A Delsarte–Yudin test of an eigenspace embedding of the point graph of a generalized quadrangle of order (3, 5) with all antipodes as a ground state of 1/(r² + 1)² on S¹⁷

N = 128 classical particles lie on the unit sphere in ℝ¹⁸, and r is the chord between two. The energy E sums 1/(r² + 1)² over all 8128 pairs, and E₀ is its minimum. The candidate is the vertices of the point graph of a generalized quadrangle of order (3, 5), which is distance-regular with intersection array {18, 15; 1, 6}, projected on the eigenspace −6 of its adjacency matrix and normalized, together with their negatives.

Bounds are rounded outwards (lower ones down, upper ones up). Unlike other decimals, differences from a bound (also as percentages) use its printed value, and shares of the slack are rounded so that they add up.

A vertex has 18, 45 others at graph distances 1, 2. The eigenvalue equation for the inner products t_i at distance i reads 18t₁ = −6, 1 + 2t₁ + 15t₂ = −6t₁, so they are −1/3, 1/9. Their squares sum to 32/9 over all vertices, which confirms the dimension 64/(32/9) = 18. The negatives repeat each count with the opposite sign.

With t = x·y = 1 − r²/2, a pair has f(t) = 1/(3 − 2t)². The zonal polynomials of S¹⁷ are P₁ = t, P₂ = (18t² − 1)/17, P₃ = (20t³ − 3t)/17, P₄ = (440t⁴ − 120t² + 3)/323, … Decimals are calculated from unrounded values, and then rounded.
t | partners n | f | P₂ | P₃ | P₄
−1 | 1 | 1/25 | 1 | −1 | 1
−1/3 | 18 | 9/121 | 1/17 | 7/459 | −397/26163
−1/9 | 45 | 81/841 | −7/153 | 223/12393 | 10403/2119203
1/9 | 45 | 81/625 | −7/153 | −223/12393 | 10403/2119203
1/3 | 18 | 9/49 | 1/17 | −7/459 | −397/26163
So E/N = ½ Σ n f = 7.42555. The candidate's structure factors S_k = 1 + Σ n P_k are S₁ = 0, S₂ = 0, S₃ = 0, S₄ = 446336/235467, so it's a 3-design. Any configuration's S_k are sums of squares, and for h = Σ c_k P_k,
2E/N = 128c₀ − h(1) + Σ n (f − h) + Σ_(k≥1) c_k S_k.
A bound needs h ≤ f and c₁, c₂, … ≥ 0.

In an ideal 3-design, the 127 partners would have Σt = −1, Σt² = 55/9, Σt³ = −1. Gauss quadrature puts them at the roots of 981t² + 153t − 46, that is at −0.3081, 0.1522, with weights 44.16, 82.84. Let h touch f nearby. The divided differences of f at −2/7, −2/7, 1/7, 1/7 are
order 0: 49/625, 49/625, 49/361, 49/361
order 1: 1372/15625, 30184/225625, 1372/6859
order 2: 0.107267, 0.154583
order 3: 0.110403
Newton's products expand as
t + 2/7 = 2/7 + P₁
(t + 2/7)² = 121/882 + (4/7) P₁ + (17/18) P₂
(t + 2/7)²(t − 1/7) = 25/2058 + (3/20) P₁ + (17/42) P₂ + (17/20) P₃
So h = 0.119545 + 0.165664 P₁ + 0.145995 P₂ + 0.0938428 P₃. The slack f − h = (9604/107171875)(t + 2/7)²(t − 1/7)²(2323 − 1232t)/(3/2 − t)² is nonnegative on [−1, 1). Hence E₀/N ≥ (128c₀ − h(1))/2 ≈ (128 × 0.119545 − 0.52505)/2, and
7.3883 ≤ E₀/N ≤ 7.4256.

These bounds differ by 0.0373, which is 17% of the 0.221 saved over random positions. Of the slack, 45.7% comes from t = −1, 0.9% from t = −1/3, 10.1% from t = −1/9, 1.0% from t = 1/9 and 42.3% from t = 1/3. The candidate is not a ground state: numerical descent reaches a verified E/N ≤ 7.3954, which is below the candidate's E/N by 0.0302, or 81% of the gap. So 7.3883 ≤ E₀/N ≤ 7.3954.

Lower degrees give 6.98 (degree 1, contacts at −0.008) and 7.22 (degree 2, contacts at −1, 0.041).